Rotating before bounding: a multi-spin Ising model in a transverse field on two triangles that share a side

Each site has a spin ½ with Pauli matrices X, Y, Z, and a string is a product of these. Enclose the lowest eigenvalue E₀ of
  (a) H = −2Z₁Z₂Z₃ − 2Z₂Z₃Z₄ − 2X₁ − X₂ − 2X₃ − 2X₄
  (b) H = −3Z₁Z₂Z₃ − 3Z₂Z₃Z₄ − 2X₁ − 2X₂ − 2X₃ − 2X₄

Bounds, including intermediate ones, are rounded outwards (lower ones down, upper ones up). Percentages come from the rounded numbers as printed.

(a) A sum Σ aP of mutually anticommuting strings squares to Σ a², so it is at least −√(Σ a²). Splitting the terms into such groups,
  −2X₃ − 2Z₁Z₂Z₃ ≥ −√(4 + 4) = −2√2
  −2X₄ − 2Z₂Z₃Z₄ ≥ −√(4 + 4) = −2√2
  −2X₁ − X₂ ≥ −3 (term by term)
and E₀ ≥ −3 − 4√2 ≥ −8.6569.

A unitary U = exp(iθG/2) keeps the spectrum but changes this bound, so G and θ can be chosen to improve it. A string P that anticommutes with G becomes U†PU = cP + i·sPG, where c = cos θ and s = sin θ. G = Z₁Z₂Y₃ with c = 0.6, s = 0.8 sends
  −2Z₁Z₂Z₃ → −1.2Z₁Z₂Z₃ − 1.6X₃, −2Z₂Z₃Z₄ → −1.2Z₂Z₃Z₄ − 1.6Z₁X₃Z₄, −2X₁ → −1.2X₁ − 1.6Y₁Z₂Y₃, −X₂ → −0.6X₂ − 0.8Z₁Y₂Y₃, −2X₃ → −1.2X₃ + 1.6Z₁Z₂Z₃
and gives H′ = 0.4Z₁Z₂Z₃ − 2.8X₃ − 1.2Z₂Z₃Z₄ − 1.6Z₁X₃Z₄ − 1.2X₁ − 1.6Y₁Z₂Y₃ − 0.6X₂ − 0.8Z₁Y₂Y₃ − 2X₄.
G = Z₁X₃Y₄ with c = 0.6, s = 0.8 sends
  0.4Z₁Z₂Z₃ → 0.24Z₁Z₂Z₃ − 0.32Z₂Y₃Y₄, −1.6Z₁X₃Z₄ → −0.96Z₁X₃Z₄ − 1.28X₄, −1.2X₁ → −0.72X₁ − 0.96Y₁X₃Y₄, −0.8Z₁Y₂Y₃ → −0.48Z₁Y₂Y₃ − 0.64Y₂Z₃Y₄, −2X₄ → −1.2X₄ + 1.6Z₁X₃Z₄
and gives H″ = 0.24Z₁Z₂Z₃ − 0.32Z₂Y₃Y₄ − 2.8X₃ − 1.2Z₂Z₃Z₄ + 0.64Z₁X₃Z₄ − 2.48X₄ − 0.72X₁ − 0.96Y₁X₃Y₄ − 1.6Y₁Z₂Y₃ − 0.6X₂ − 0.48Z₁Y₂Y₃ − 0.64Y₂Z₃Y₄.

Grouping again,
  −0.72X₁ − 0.48Z₁Y₂Y₃ + 0.64Z₁X₃Z₄ ≥ −1.077
  −0.6X₂ + 0.24Z₁Z₂Z₃ − 0.32Z₂Y₃Y₄ ≥ −0.722
  −2.8X₃ − 1.6Y₁Z₂Y₃ − 1.2Z₂Z₃Z₄ ≥ −3.441
  −2.48X₄ − 0.96Y₁X₃Y₄ − 0.64Y₂Z₃Y₄ ≥ −2.736
so E₀ ≥ −7.976.

For an upper bound, use the original H and start from the state with X₁ = X₂ = X₃ = X₄ = 1. Apply U in turn for
  G = Z₂Z₃Y₄, c₁ = 12/13, s₁ = 5/13
  G = Y₁Z₂Z₃, c₂ = 12/13, s₂ = 5/13
Only products of the fixed strings have nonzero means in the starting state, so ⟨Z₁Z₂Z₃⟩ = s₂ = 5/13, ⟨Z₂Z₃Z₄⟩ = s₁ = 5/13, ⟨X₁⟩ = c₂ = 12/13, ⟨X₂⟩ = ⟨X₃⟩ = c₁c₂ = 144/169, ⟨X₄⟩ = c₁ = 12/13. This gives ⟨H⟩ = −2·(5/13) − 2·(5/13) − 2·(12/13) − 144/169 − 2·(144/169) − 2·(12/13) = −1316/169 ≤ −7.7869.

Hence −7.976 ≤ E₀ ≤ −7.7869, a gap of 2.4% of the trial energy's depth below the spectrum's mean (at 0). Numerically (uncertified) E₀ ≈ −7.8081, so the lower bound has 89% of the slack.

(b) Grouping the terms,
  −2X₃ − 3Z₁Z₂Z₃ ≥ −√(4 + 9) = −√13
  −2X₄ − 3Z₂Z₃Z₄ ≥ −√(4 + 9) = −√13
  −2X₁ − 2X₂ ≥ −4 (term by term)
and E₀ ≥ −4 − 2√13 ≥ −11.2112.

G = Z₁Y₂Z₃ with c = 0.6, s = 0.8 sends
  −3Z₁Z₂Z₃ → −1.8Z₁Z₂Z₃ − 2.4X₂, −3Z₂Z₃Z₄ → −1.8Z₂Z₃Z₄ − 2.4Z₁X₂Z₄, −2X₁ → −1.2X₁ − 1.6Y₁Y₂Z₃, −2X₂ → −1.2X₂ + 1.6Z₁Z₂Z₃, −2X₃ → −1.2X₃ − 1.6Z₁Y₂Y₃
and gives H′ = −0.2Z₁Z₂Z₃ − 3.6X₂ − 1.8Z₂Z₃Z₄ − 2.4Z₁X₂Z₄ − 1.2X₁ − 1.6Y₁Y₂Z₃ − 1.2X₃ − 1.6Z₁Y₂Y₃ − 2X₄.
G = Z₁X₂Y₄ with c = 0.6, s = 0.8 sends
  −0.2Z₁Z₂Z₃ → −0.12Z₁Z₂Z₃ + 0.16Y₂Z₃Y₄, −2.4Z₁X₂Z₄ → −1.44Z₁X₂Z₄ − 1.92X₄, −1.2X₁ → −0.72X₁ − 0.96Y₁X₂Y₄, −1.6Z₁Y₂Y₃ → −0.96Z₁Y₂Y₃ − 1.28Z₂Y₃Y₄, −2X₄ → −1.2X₄ + 1.6Z₁X₂Z₄
and gives H″ = −0.12Z₁Z₂Z₃ + 0.16Y₂Z₃Y₄ − 3.6X₂ − 1.8Z₂Z₃Z₄ + 0.16Z₁X₂Z₄ − 3.12X₄ − 0.72X₁ − 0.96Y₁X₂Y₄ − 1.6Y₁Y₂Z₃ − 1.2X₃ − 0.96Z₁Y₂Y₃ − 1.28Z₂Y₃Y₄.

Grouping again,
  −0.72X₁ − 0.12Z₁Z₂Z₃ + 0.16Z₁X₂Z₄ ≥ −0.748
  −3.6X₂ − 1.6Y₁Y₂Z₃ − 1.8Z₂Z₃Z₄ ≥ −4.332
  −1.2X₃ − 0.96Z₁Y₂Y₃ + 0.16Y₂Z₃Y₄ ≥ −1.546
  −3.12X₄ − 0.96Y₁X₂Y₄ − 1.28Z₂Y₃Y₄ ≥ −3.507
so E₀ ≥ −10.133.

For an upper bound, use the original H and start from the state with X₁ = X₂ = X₃ = X₄ = 1. Apply U in turn for
  G = Z₂Z₃Y₄, c₁ = 15/17, s₁ = 8/17
  G = Y₁Z₂Z₃, c₂ = 15/17, s₂ = 8/17
Then ⟨Z₁Z₂Z₃⟩ = s₂ = 8/17, ⟨Z₂Z₃Z₄⟩ = s₁ = 8/17, ⟨X₁⟩ = c₂ = 15/17, ⟨X₂⟩ = ⟨X₃⟩ = c₁c₂ = 225/289, ⟨X₄⟩ = c₁ = 15/17. This gives ⟨H⟩ = −3·(8/17) − 3·(8/17) − 2·(15/17) − 2·(225/289) − 2·(225/289) − 2·(15/17) = −2736/289 ≤ −9.4671.

Hence −10.133 ≤ E₀ ≤ −9.4671, a gap of 7.0% of the trial energy's depth below the spectrum's mean (at 0). Numerically E₀ ≈ −9.5440, so the lower bound has 88% of the slack.